Ground-space overlaps and the gap of a qubit chain with a matrix-product ground state

On an infinite chain with the states |0⟩, |1⟩, Ω has amplitudes ⋯A(s₁)A(s₂)⋯, where
A(0) = [[2,−1], [2,2]]
A(1) = [[1,1], [1,−1]]
In H = Σhᵢ, each h projects 3 adjacent sites on the kernel of their density matrix in Ω. Bound the bulk gap Δ.

All bounds are rounded outwards (lower ones down, upper ones up). Percentages come from the printed bounds.

The entries of A(s₁)A(s₂)A(s₃) give the 3-site states that occur in Ω:
(1,1): −4|000⟩ − 2|001⟩ + 8|010⟩ + 4|011⟩ + 10|100⟩ + 5|101⟩ + 4|110⟩ + 2|111⟩
(1,2): −10|000⟩ + 6|001⟩ + 5|010⟩ − 2|011⟩ − 2|100⟩ + 3|101⟩ − 2|110⟩ + 2|111⟩
(2,1): 20|000⟩ + 10|001⟩ + 8|010⟩ + 4|011⟩ − 6|100⟩ − 3|101⟩ + 4|110⟩ + 2|111⟩
(2,2): −4|000⟩ + 6|001⟩ − 4|010⟩ + 4|011⟩ − 6|100⟩ + 3|101⟩ + 4|110⟩ − 2|111⟩
They span 4 of 8 dimensions. Products of length 2 span all 2×2 matrices and 3 sites have exactly 4 zero-energy states. So on any longer stretch those differ only by their end indices, and Ω is the infinite chain's only one.

Lower bounds. Let εₘ be the least nonzero level of m consecutive terms with open ends. Terms more than 2 apart commute, so their products are ≥ 0, and ‖h‖ ≤ 1. Squaring the block and adding its translates, as Knabe did, then gives Δ ≥ (mεₘ − 2²)/(m − 2), which no length below makes positive. A semidefinite program also finds a γ for which H² − γH splits into positive m-term pieces and positive distant products, so Δ ≥ γ.
m | largest matrix | εₘ ≥ | unknowns in the program | γ | seconds
3 | 32 | 0.3627 | 78 | 0.143 | 0.03
4 | 64 | 0.3324 | 406 | 0.1576 | 0.1
5 | 128 | 0.2716 | 1830 | 0.1592 | 2
6 | 256 | 0.2607 | – | not run | 0.03
7 | 512 | 0.2450 | – | not run | 0.2
8 | 1024 | 0.2291 | – | not run | 1

The transfer map E(X) = ΣA(s)XA(s)ᵀ is [[5,−1,−1,2], [5,3,−1,−3], [5,−1,3,−3], [5,3,3,5]] on X₁₁,X₁₂,X₂₁,X₂₂. From (x − 4)(x³ − 12x² + 63x − 260) = 0 its top eigenvalue is λ = 8.184, with left eigenvector L = [[1,0.07472], [0.07472,0.4874]] and right R = [[1,0.02440], [0.02440,1.616]]. The next in modulus is 5.636e^(±0.39πi), so the correlation length is 2.68.

Inner products of n-site ground states are entries of Eⁿ:
E²: [[25,−1,−1,26], [20,−4,−20,−11], [20,−20,−4,−11], [80,16,16,17]]
E³: [[245,51,51,186], [−75,−45,−109,57], [−75,−109,−45,57], [645,3,3,149]]
E⁴: [[2665,415,415,1114], [−860,220,−36,597], [−860,−36,220,597], [4000,−192,−192,2017]]
E⁵: [[23045,1507,1507,8410], [−395,3347,2323,713], [−395,2323,3347,713], [28165,1667,1667,19237]]
They fix δ = ‖G_XY G_YZ − G_XYZ‖, where G projects on the zero-energy states of adjacent stretches X, Y, Z. Following Fannes, Nachtergaele and Werner, cover the chain by blocks XY of m terms, s = |X| = |Z| sites apart. Each is at least εₘ(1 − G), and those projectors add up to an operator with gap at least 1 − 2δ. Averaging over the s placements gives Δ ≥ (s/m)εₘ(1 − 2δ):
3+2+3 sites: δ ≤ 0.604, no bound
3+3+3 sites: δ ≤ 0.428, Δ ≥ (3/4)·0.3324·0.144 ≥ 0.0358
4+3+4 sites: δ ≤ 0.424, Δ ≥ (4/5)·0.2716·0.152 ≥ 0.0330
4+4+4 sites: δ ≤ 0.337, Δ ≥ (4/6)·0.2607·0.326 ≥ 0.0566
5+4+5 sites: δ ≤ 0.337, Δ ≥ (5/7)·0.2450·0.326 ≥ 0.0570
5+5+5 sites: δ ≤ 0.163, Δ ≥ (5/8)·0.2291·0.674 ≥ 0.0965
Nachtergaele's martingale method instead sorts an excitation by the leftmost site Z at which it leaves the ground space. If YZ has n sites and m terms, X is infinite and δ√n < 1, then Δ ≥ εₘ(1 − δ√n)²/m:
∞+4+1 sites: δ ≤ 0.323, δ√5 ≤ 0.723, Δ ≥ 0.3627·0.277²/3 ≥ 0.00927
∞+5+1 sites: δ ≤ 0.155, δ√6 ≤ 0.38, Δ ≥ 0.3324·0.62²/4 ≥ 0.0319
∞+6+1 sites: δ ≤ 0.137, δ√7 ≤ 0.363, Δ ≥ 0.2716·0.637²/5 ≥ 0.0220
∞+7+1 sites: δ ≤ 0.0935, δ√8 ≤ 0.265, Δ ≥ 0.2607·0.735²/6 ≥ 0.0234
∞+8+1 sites: δ ≤ 0.0518, δ√9 ≤ 0.156, Δ ≥ 0.2450·0.844²/7 ≥ 0.0249
∞+9+1 sites: δ ≤ 0.0489, δ√10 ≤ 0.155, Δ ≥ 0.2291·0.845²/8 ≥ 0.0204

One site has density matrix [[0.739,0.0321], [0.0321,0.261]]. A single mode Σₓe^(ikx)(Oₓ − ⟨O⟩)Ω is orthogonal to Ω, so Δ is at most its energy f/S, where f and S are the Fourier sums over all x of ⟨O₀†HOₓ⟩ and of the connected Cₓ = ⟨O₀†Oₓ⟩. Cₓ and S come from unrounded values. Leaving out each O that repeats a bound:
O | ⟨O⟩ | C₀, C₁, C₂ | f | k | S | Δ ≤
|0⟩⟨0| | 0.739 | 0.193, −0.00833, −0.0000255 | 0.3005 − 0.06344 cos k − 0.03480 cos 2k | 0 | 0.1839 | 1.10
|0⟩⟨1| | 0.0321 | 0.260, 0.0751, −0.0526 | 0.2084 − 0.02328 cos k + 0.01071 cos 2k | π/3 | 0.5529 | 0.347
|1⟩⟨0| | 0.0321 | 0.738, 0.0751, −0.0526 | 1.23 − 0.272 cos k + 0.0752 cos 2k | π/3 | 1.03 | 1.03
Optimizing a plane wave of one tensor that replaces the A's on 1, 2, 3, 4, 5, 6 sites (4, 8, 16, 32, 64, 128 parameters, 0.1 s) gives Δ ≤ 0.1634, 0.1622, 0.1621, 0.1620, 0.1620, 0.1620 at k = 3π/8.

So 0.1592 ≤ Δ ≤ 0.1620, a width of 1.7% of the upper bound. Overlapping blocks reach 60% of the upper bound, and the martingale method 20%.